From density inequalities to an energy bound: Th²²⁺

The thorium ion Th²²⁺ has 68 electrons and a fixed nucleus, with H = Σᵢ(−½∇ᵢ² − 90/rᵢ) + W (continuum, nonrelativistic, atomic units), where W sums 1/rᵢⱼ over 2278 pairs. A state with density ρ has kinetic energy T ≥ K∫ρ^(5/3) with K = 2.235 (Lieb–Thirring, with Frank, Hundertmark, Jex and Nam's constant), and ⟨W⟩ ≥ D(ρ) − C∫ρ^(4/3) with C = 1.68 (Lieb–Oxford), where D is the Hartree energy. Use them to bound Th²²⁺'s lowest energy E.

Bounds are rounded outwards (lower ones down, upper ones up). Gaps and percentages come from the printed numbers.

The Hartree–Fock determinant [Xe] 4f¹⁴ ¹S gives E ≤ −24185. It has T = 24185 against K∫ρ^(5/3) = 17986, and a repulsion 398 below its Hartree energy against the allowance C∫ρ^(4/3) = 870 (ρ spherically averaged). So Lieb–Thirring gives away 6199, or 26% of T, and Lieb–Oxford 472.

Without W, Lieb–Thirring gives E ≥ −1.471 × 90² × 68^(1/3) ≥ −48634, where the exact shells give −90²(2/2 + 8/8 + 18/18 + 32/32 + 8/50) ≥ −33696. To keep W, use D(ρ) ≥ ∫Vρ − D(σ), which drops D(ρ − σ) ≥ 0. Here σ is a sum of Gaussians of charges q and radii a, with the potential V = Σq erf(r/a)/r. Then E ≥ 68μ − D(σ) + ∫min[Kρ^(5/3) − Cρ^(4/3) − (90/r − V + μ)ρ], minimized over ρ at each point. With (q, a) = (1.2, 0.0069), (7.4, 0.033), (22.8, 0.11), (36.2, 0.3) and μ = −29, E ≥ −36795. That is still 3099 below the bare shells.

Instead, apply Lieb–Thirring only to a share ε of T, just to tame the concave term, and keep the rest exact. As f(ρ) = εKρ^(5/3) − Cρ^(4/3) ≥ −C²ρ/(4εK), that costs about εT + 68C²/(4εK) = 24185ε + 21.5/ε, which suggests ε ≈ 0.030. The full bound is best at ε = 0.029, which leaves 68 electrons in h = −0.4855∇² − 90/r + V − C²/(0.116K), a shift of about 10.9. Then (q, a) = (1.2, 0.0095), (5, 0.037), (14.9, 0.1), (34.1, 0.28), (12.8, 0.58) gives D(σ) ≤ 8210.44 (the unrounded sum of self-energies near 60.5, 270, 886, 1657, 113 and cross terms near 177, 201, 165, 29.9, 788, 681, 124, 1928, 366, 765) and, per electron, the lower bounds 1s² −3630.25, 2s² −645.62, 2p⁶ −624.10, 3s² −181.01, 3p⁶ −170.73, 3d¹⁰ −151.61, 4s² −64.90, 4p⁶ −60.27, 4d¹⁰ −51.71, 4f¹⁴ −40.00, 5s² −34.43, 5p⁶ −32.56, so E ≥ −17031.58 − 8210.44 ≥ −25243.

A better line under f is a tangent to its convex envelope g, taken at the local value of σ: f(ρ) ≥ g(σ) + g′(σ)(ρ − σ). For ε = 0.042, g = f above ρ = (C/(2εK))³ = 717, where the determinant has about 19 electrons. Now h = −0.479∇² − 90/r + V + g′(σ), with (q, a) = (0.15, 0.0049), (1.2, 0.011), (5.1, 0.039), (14.6, 0.1), (34.9, 0.28), (12, 0.58). The tables give its terms at a few radii (adding V's parts as rounded), and then its filled levels beside the unscreened ones.

r | σ | V | g′(σ)
0.01 | 91800 | 15 + 96 + 144 + 164 + 141 + 23 = 583 | 217
0.03 | 11300 | 5 + 40 + 123 + 160 + 140 + 23 = 491 | 28.5
0.1 | 1250 | 1 + 12 + 51 + 123 + 135 + 23 = 345 | −5.98
0.3 | 99.4 | 0.5 + 4.0 + 17.0 + 48.7 + 101.2 + 21.4 = 192.8 | −7.52
1 | 0.566 | 0.1 + 1.2 + 5.1 + 14.6 + 34.9 + 11.8 = 67.7 | −7.52

subshell | electrons | −90²/(1.916n²) | determinant's orbital energy | level ≥
1s | 2 | −4228 | −3570 | −3507.46
2s | 2 | −1057 | −638 | −630.12
2p | 6 | −1057 | −616 | −611.70
3s | 2 | −470 | −175 | −176.17
3p | 6 | −470 | −165 | −166.98
3d | 10 | −470 | −146 | −149.43
4s | 2 | −264 | −58.2 | −61.26
4p | 6 | −264 | −53.4 | −56.92
4d | 10 | −264 | −44.5 | −48.68
4f | 14 | −264 | −32.2 | −37.17
5s | 2 | −169 | −25.2 | −31.13
5p | 6 | −169 | −23.0 | −29.35

With D(σ) ≤ 8272.06 (the unrounded sum of self-energies near 1.83, 52.2, 266, 850, 1735, 99.0 and cross terms near 16.9, 22.0, 24.7, 21.1, 3.50, 170, 197, 169, 28.0, 783, 710, 119, 1934, 336, 734) and ∫[σg′(σ) − g(σ)] ≤ 276.82, E ≥ −16503.46 − 8272.06 − 276.82 ≥ −25053. Other shares, with σ refitted, give:

ε | constant shift: E ≥ | tangent: E ≥ | gain
0.01 | −26179 | −26174 | 5
0.02 | −25350 | −25295 | 55
0.08 | −26128 | −25208 | 920
0.2 | −29846 | −26018 | 3828

Evaluating each step in the determinant splits the gap (uncertified):

step | constant, ε = 0.029 | tangent, ε = 0.042
Lieb–Oxford | 472 | 472
Lieb–Thirring on εT | 180 | 260
replacing f by a line | 392 | 125
D(ρ − σ) | 1 | 1
the rest (orbital relaxation, mesh and rounding) | 13 | 10

The pointwise, constant and tangent bounds miss the determinant by 52%, 4.4% and 3.6% of its energy. In the last, Lieb–Oxford causes 54% of the gap. The bound −25053 closes 91% of the bare shells' gap. Onsager's smearing, which needs no share of T, gives the best bound, E ≥ −24568. The pointwise, constant and tangent bounds took 0.7, 1 and 7 seconds, but the constant one started from the σ of Onsager's bound, which took 7.